A three-state model of the dipole moment μ_z of BN⁻, bounded by hand

BN⁻ has a bond of 1.27 Å, with z pointing from B to N. Take the Coulomb Hamiltonian Ĥ of 9 electrons (4 more are frozen) in 8 orbitals: 3σ² 4σ² 1π⁴ 5σ¹ of Hartree–Fock (ROHF) in aug-cc-pVDZ, and the 3 virtual combinations closest to the STO-3G space. A is the dipole moment μ_z, Σqz over all charges q, about the centre of nuclear charge (in D).

Keep only the ROHF determinant Φ and the normalized parts 1π² → 2π² of ĤΦ and 1π → 2π of AΦ. In that order, rounding defines a finite model. With rows separated by semicolons, the energy above Φ's, in 0.01 Eh, is
H = [0, 26, 0; 26, 120, 12; 0, 12, 69],
and A = −2.006 + 0.1B, with
B = [0, 0, 56; 0, 40, 67; 56, 67, 20].
Enclose ⟨B⟩ in the lowest eigenvector ψ of H, whose eigenvalue is E₀. Bounds are rounded outwards.

The bounds on s² and 2sΔ, and the second proof's energy U, are rounded up before they are used. Widths and the percentage come from the printed numbers.

Without its first row and column, H has Gershgorin discs that start at 120 − 12 = 108 and 69 − 12 = 57. By interlacing, its second eigenvalue is at least β = 57. The discs of B give −103 ≤ B ≤ 143. A trial vector with mean energy U and variance σ² is within an angle of ψ whose sine s obeys s² ≤ σ²/(σ² + (β − U)²). If B has mean b and variance Δ² in it, splitting ψ along and across it gives b − 2sΔ − s²(b + 103) ≤ ⟨B⟩ ≤ b + 2sΔ + s²(143 − b).

Φ itself has U = b = 0, σ² = 26² = 676 and Δ² = 56² = 3136. So s² ≤ 676/(676 + 57²) ≈ 0.173, 2sΔ ≤ 46.6, and ⟨B⟩ lies in [−65, 72].

First-order perturbation theory gives (1, −26/120, 0/69), and 20 times that rounds to v = (20, −4, 0). Then v·v = 416, Hv = (−104, 40, −48) and Bv = (0, −160, 852), so U = −2240/416 ≈ −5.38462, σ² = 14720/416 − U² ≈ 6.3905, b = 640/416 ≈ 1.538 and Δ² = 751504/416 − b² ≈ 1804. So s² ≤ 6.3905/(6.3905 + 62.385²) ≈ 0.00164, 2sΔ ≤ 3.45, and ⟨B⟩ lies in [−2.1, 5.3].

Correcting each entry but the first by its residual over H_ii − U gives (20, −4 − 18.5/125.4, 48/74.4), and 5 times that rounds to v = (100, −21, 3). Then v·v = 10450, Hv = (−546, 116, −45) and Bv = (168, −639, 4253), so U = −57171/10450 ≈ −5.4709091, σ² = 313597/10450 − U² ≈ 0.078436, b = 42978/10450 ≈ 4.113 and Δ² = 18524554/10450 − b² ≈ 1756. So s² ≤ 0.078436/(0.078436 + 62.471²) ≈ 2.01×10⁻⁵, 2sΔ ≤ 0.376, and ⟨B⟩ lies in [3.73, 4.50].

Correcting each entry but the first by its residual over H_ii − U gives (100, −21 − 1.1/125.5, 3 + 28.6/74.5), and 5 times that rounds to v = (500, −105, 17). Then v·v = 261314, Hv = (−2730, 604, −87) and Bv = (952, −3061, 21305), so U = −1429899/261314 ≈ −5.47195711, σ² = 7825285/261314 − U² ≈ 0.0035934, b = 1159590/261314 ≈ 4.438 and Δ² = 464179050/261314 − b² ≈ 1757. So s² ≤ 0.0035934/(0.0035934 + 62.472²) ≈ 9.21×10⁻⁷, 2sΔ ≤ 0.0805, and ⟨B⟩ lies in [4.35, 4.52].

A second proof needs no gap. If H + λB − L is positive, its mean in ψ gives λ⟨B⟩ ≥ L − E₀ ≥ L − U, with U = −5.47195 from the last v. Each L is just under the lowest eigenvalue of H + λB, found numerically, at the best of 12 round λ of each sign. For λ = 0.001 and L = −5.46758 that matrix is [5.46758, 26, 0.056; 26, 125.50758, 12.067; 0.056, 12.067, 74.48758]. Eliminating from the last row up, exactly but shown rounded, leaves [5.467538, 25.990928; 25.990928, 123.552724], and finally 5.467538 − 25.990928²/123.552724 ≈ 7×10⁻⁶. All pivots are positive, so ⟨B⟩ ≥ (−5.46758 + 5.47195)/0.001 = 4.37.

For λ = −0.001 and L = −5.47645 that matrix is [5.47645, 26, −0.056; 26, 125.43645, 11.933; −0.056, 11.933, 74.45645]. Eliminating from the last row up, exactly but shown rounded, leaves [5.476408, 26.008975; 26.008975, 123.52397], and finally 5.476408 − 26.008975²/123.52397 ≈ 7×10⁻⁶. All pivots are positive, so ⟨B⟩ ≤ (−5.47645 + 5.47195)/(−0.001) = 4.5.

The second proof's interval is 1.2 times narrower than the overlap of the first's intervals. Together they put ⟨B⟩ in [4.37, 4.5], and this model's ⟨A⟩ in [−1.569, −1.556] D. Diagonalization (uncertified) gives E₀ = −5.47198, a second eigenvalue of 66.7 against β = 57, and ⟨B⟩ = 4.435, of whose size the width is 2.9%. With all ²A₁ states of these orbitals, ⟨A⟩ would be −1.30; the bounds cover neither the truncation nor the rounding.